Enclosing the natural occupation numbers of CSe

CSe has a bond of 1.68 Å, with z pointing from C to Se. Ĥ is the Coulomb Hamiltonian of 10 electrons (30 more are frozen) in 8 orbitals: 8σ² 9σ² 10σ² 4π⁴ of Hartree–Fock (RHF) in cc-pVTZ, and the 3 virtual combinations closest to the STO-3G space. Its rounded integrals define a finite-basis problem, not the continuum one. Energies are in mEh, with totals counted from E(RHF) = −2437.669 Eh. The Fock levels are 8σ −1037 (60% on Se), 9σ −678 (59% on Se), 10σ −451 (71% on C), 4π −423 (74% on Se), 5π 126 (74% on C) and 11σ 458 (52% on Se). Percentages are uncertified weights of orbitals on atoms and, below, of vectors in excitations i → a of the RHF determinant (only the largest are listed).

ψ is the lowest of 328 ¹A₁ states (in C₂v), and n₁ ≥ … ≥ n₈ are the eigenvalues of its spin-summed one-electron density matrix. Given sharp floors L under its energy and β under the next level, bound them from the energies E and occupations of trial states φ: configuration interaction truncated by excitation rank. Bounds are rounded outwards. Widths are taken from the printed bounds; other table entries, intermediate steps and diagnostics use unrounded values.

As an exception, sums of occupations come from their rounded bounds. The margin (±) from Weyl's inequality is rounded up.

The second ¹A₁ level (89% 4π → 5π), rounded down, is β = 130. A verified Cholesky factorization of Ĥ − β plus a rank-one term proves that only ψ lies below it (this step needs the whole matrix, and is not timed below). A converged Temple bound gives L ≈ −101.209. By Eckart, the angle between φ and ψ has sin²θ ≤ (E − L)/(β − L). Half of any orbital's occupation is a probability, sin²α, and no measurement separates two states by more than their angle, so α moves by at most θ. By min–max this holds for each n_k.

CISDT lies 5.0439 above L, so θ ≤ arcsin √(5.0439/231.209) ≈ 0.1483. Its n₆ = 0.0679 has α = 0.1852, so ψ's lies between 2 sin²(0.1852 − θ) and 2 sin²(0.1852 + θ), in [0.002, 0.215]. Its n₅ = 1.9481 has α = 1.4091, so ψ's lies between 2 sin²(1.4091 − θ) and 2 sin²(1.4091 + θ), in [1.813, 2]. Weyl's inequality with the trace distance gives only n₆ = 0.0679 ± 0.296, which does not even prove it positive. The last column divides by the uncertified true n₆ = 0.0773.
φ | dimension | ms to find φ | E − L | θ ≤ | true θ (uncertified) | n₅ of φ | of ψ | n₆ of φ | of ψ | width/n₆
RHF | 1 | <0.1 | 101 | 0.723 | 0.32 | 2 | [1.124, 2] | 0 | [0, 0.876] | 11
CISD | 44 | 0.2 | 10.0 | 0.210 | 0.082 | 1.9585 | [1.759, 2] | 0.0555 | [0, 0.271] | 3.5
CISDT | 127 | 1 | 5.04 | 0.149 | 0.056 | 1.9481 | [1.813, 2] | 0.0679 | [0.002, 0.215] | 2.8
CISDTQ | 251 | 3 | 0.708 | 0.0554 | 0.018 | 1.9431 | [1.900, 1.975] | 0.0751 | [0.038, 0.123] | 1.1
CISDTQ5 | 309 | 4 | 0.0302 | 0.0115 | 0.0032 | 1.9411 | [1.933, 1.949] | 0.0772 | [0.068, 0.087] | 0.25

With CISDTQ5's θ ≤ 0.0115:
occupation | φ's natural orbital | in φ | α | in ψ
n₁ | 67% 8σ | 1.9977 | 1.5370 | [1.9959, 1.9990]
n₂ | 48% 9σ | 1.9731 | 1.4546 | [1.967, 1.979]
n₃ | 77% 10σ | 1.9606 | 1.4301 | [1.954, 1.967]
n₄, n₅ | 100% 4π | 1.9411 | 1.3983 | [1.933, 1.949]
n₆, n₇ | 100% 5π | 0.0772 | 0.1978 | [0.068, 0.087]
n₈ | 100% 11σ | 0.0319 | 0.1267 | [0.026, 0.038]

The weak occupations, from n₆ on, add up to [0.162, 0.212], while 10 less the others gives [0.157, 0.218]. Between 0.02 and 1.98, a common rule for choosing active orbitals, lie n₂ to n₈, and provably no others. Lowering L by 0.1 would widen n₆ to [0.059, 0.097], by 1 to [0.034, 0.137] and by 10 to [0, 0.308].

Varying C–Se, with new orbitals, CISDTQ5 gives:
C–Se | E − L | β − L | θ ≤ | n₅ of φ | of ψ | n₆ of φ | of ψ
1.50 Å | 0.0214 | 295 | 0.00851 | 1.9531 (4π) | [1.947, 1.959] | 0.0627 (5π) | [0.056, 0.069]
1.68 Å | 0.0302 | 231 | 0.0115 | 1.9411 (4π) | [1.933, 1.949] | 0.0772 (5π) | [0.068, 0.087]
2.00 Å | 0.123 | 141 | 0.0296 | 1.9091 (4π) | [1.882, 1.933] | 0.1122 (5π) | [0.086, 0.141]
2.30 Å | 0.213 | 83 | 0.0508 | 1.8592 (4π) | [1.803, 1.907] | 0.1633 (5π) | [0.112, 0.224]
2.70 Å | 0.0515 | 29 | 0.0419 | 1.7221 (4π) | [1.661, 1.778] | 0.3000 (5π) | [0.242, 0.363]